A Delsarte–Yudin test of orthogonal simplices with 3, 3 and 5 vertices as a ground state of 1/r⁶ on S⁷

N = 11 classical particles lie on the unit sphere in ℝ⁸, and r is the chord between two. The energy E sums 1/r⁶ over all 55 pairs, and E₀ is its minimum. The candidate is the vertices of regular simplices of 3, 3 and 5 points, centred at 0 in mutually orthogonal subspaces.

Bounds are rounded outwards (lower ones down, upper ones up). Unlike other decimals, differences from a bound (also as percentages) use its printed value.

The simplices contain 6 pairs with inner product −1/2 and 10 pairs with inner product −1/4, and the other 39 pairs are orthogonal.

With t = x·y = 1 − r²/2, a pair has f(t) = 1/(2 − 2t)³. The zonal polynomials of S⁷ are P₁ = t, P₂ = (8t² − 1)/7, P₃ = (10t³ − 3t)/7, P₄ = (40t⁴ − 20t² + 1)/21, P₅ = (56t⁵ − 40t³ + 5t)/21, … Decimals are calculated from unrounded values, and then rounded.
t | partners n (mean) | f | P₂ | P₃ | P₄ | P₅
−1/2 | 12/11 | 1/27 | 1/7 | 1/28 | −1/14 | 1/28
−1/4 | 20/11 | 8/125 | −1/14 | 19/224 | −1/224 | −29/896
0 | 78/11 | 1/8 | −1/7 | 0 | 1/21 | 0
So E/N = ½ Σ n f = 10327/19800. The candidate's structure factors S_k = 1 + Σ n P_k are S₁ = 0, S₂ = 1/77, S₃ = 105/88, S₄ = 771/616, S₅ = 345/352, so it's a 1-design. Any configuration's S_k are sums of squares, and for h = Σ c_k P_k,
2E/N = 11c₀ − h(1) + Σ n (f − h) + Σ_(k≥1) c_k S_k.
A bound needs h ≤ f and c₁, c₂, … ≥ 0.

Interpolating f at its own −1/2, −1/2, −1/4, −1/4, 0, 0 gives Newton coefficients 1/27, 2/27, 152/1125, 3232/16875, 1864/5625, 8552/16875, and h = 8717/33750 + (518707/675000) P₁ + (151739/135000) P₂ + (345479/337500) P₃ + (2149/3750) P₄ + (1069/5625) P₅. It proves E₀/N ≥ −0.549, and misses the candidate by (c₂S₂ + c₃S₃ + c₄S₄ + c₅S₅)/2 ≈ 1.07.

In an ideal 2-design, the 10 partners would have Σt = −1, Σt² = 3/8. Radau quadrature puts them at −1 and the root of 72t + 5, with weights 0.33, 9.67. The divided differences of f at −1, −5/72, −5/72 are
order 0: 1/64, 46656/456533, 46656/456533
order 1: 0.093032, 0.28668
order 2: 0.2081
Newton's products expand as
t + 1 = 1 + P₁
(t + 1)(t + 5/72) = 7/36 + (77/72) P₁ + (7/8) P₂
So h = 0.14912 + 0.31558 P₁ + 0.18209 P₂. The slack f − h = (81/35153041)(t + 1)(t + 5/72)²(170239 − 236836t + 90313t²)/(1 − t)³ is nonnegative on [−1, 1). Hence E₀/N ≥ (11c₀ − h(1))/2 ≈ (11 × 0.14912 − 0.64679)/2, and
0.4967 ≤ E₀/N ≤ 0.5216.

These bounds differ by 0.0249, which is 4.8% of the upper bound. Of the slack, 43.3% comes from t = −1/2, 24.9% from t = −1/4, 27.0% from t = 0 and 4.8% from S₂. The candidate is not a ground state: numerical descent reaches a verified E/N ≤ 0.5168, which is below the candidate's E/N by 0.00477, or 19% of the gap. So 0.4967 ≤ E₀/N ≤ 0.5168.

Lower degrees give 0.469 (degree 1, contacts at −0.1).